Proving the ground-state spin of a seven-site cluster with nine bonds as the repulsion varies

The seven sites have one orbital each, and the nine bonds are 1–2–3–4–5–6, 1–4, 1–5, 1–7 and 3–7. The Hamiltonian is H = −t Σ hᵢⱼ + U Σ nᵢ↑nᵢ↓, where hᵢⱼ = Σσ (c†ᵢσ cⱼσ + h.c.) hops along a bond. Here t = −1, so energies are in units of |t|.

E(S) is the finite model's lowest energy with seven electrons and total spin S. Which spin is lowest at each point of 1 ≤ U ≤ 4?

Lower bounds are rounded down, intervals where the spin is proved are rounded inwards, and those that contain a crossing outwards. Percentages come from the printed intervals.

The one-electron levels are −2.455, −1.573, 0 (three times), 1.183 and 2.846, so seven free electrons leave an open shell, with three in the three orbitals at 0. Values on a grid prove nothing in between, but each E is a minimum of functions linear in U, and so is concave. It therefore lies above the chord through any two lower bounds, between their points, and below the straight line ⟨H(U)⟩ of any one trial state, whose slope is that state's number of doubly occupied sites. The lower bounds below come from verified Cholesky factorizations (the numbers of multiplets are 784 for S = 1/2 and 392 for S = 3/2; 1.2 s in all), and the lines from the lowest state at each point, rounded upwards.

U | E(1/2) ≥ | line above E(1/2) | E(3/2) ≥ | line above E(3/2) | other spins ≥
1 | −6.7232 | −7.926 + 1.2029U | −6.7656 | −7.9787 + 1.2132U | −4.5046
1.5 | −6.1524 | −7.7748 + 1.0817U | −6.1796 | −7.875 + 1.1303U | −4.1324
1.9 | −5.7383 | −7.619 + 0.99U | −5.7412 | −7.7581 + 1.0616U | −3.8496
2 | −5.6404 | −7.5758 + 0.9678U | −5.6359 | −7.724 + 1.0441U | −3.7811
2.5 | −5.1833 | −7.3382 + 0.862U | −5.1359 | −7.5246 + 0.9556U | −3.4532
4 | −4.0963 | −6.5056 + 0.6024U | −3.9025 | −6.6718 + 0.6924U | −2.6259

The lines above E(1/2) from U = 2.5 and 4 meet at U ≈ 3.2072, at a height of −4.5736. The nearest rival chord, under E(3/2), is at −4.5544 there and clears both ends too, so S = 1/2 on that whole interval. Between U = 1.9 and 2, the chord under E(1/2) minus the line −7.7581 + 1.0616U above E(3/2) goes from 0.00276 to −0.0055, which gives S = 3/2 from 1.9 up to 1.933. Between U = 2 and 1.9, the chord under E(3/2) minus the line −7.5758 + 0.9678U above E(1/2) goes from 0.0043 to −0.00422, which gives S = 1/2 from 2 down to 1.950. The points were chosen one at a time, each near the middle of a long stretch that was still open. Using every interval's chords and the lines from its two ends, they decide this much:

point added | proved | share of the range left open
1 and 4 | S = 3/2 on (1, 1.12); S = 1/2 on (3.46, 4) | 78%
2 | S = 3/2 on (1, 1.32); S = 1/2 on (1.98, 2.04) and (3.27, 4) | 63%
2.5 | S = 3/2 on (1, 1.32); S = 1/2 on (1.98, 4) | 22%
1.5 | S = 3/2 on (1, 1.77); S = 1/2 on (1.97, 4) | 6.7%
1.9 | S = 3/2 on (1, 1.933); S = 1/2 on (1.95, 4) | 0.57%

The quartet and the doublet cross somewhere in 1.933 ≤ U ≤ 1.950. At U = 1.9 their lines' slopes are 1.0616 and 0.99, so raising U favours the doublet.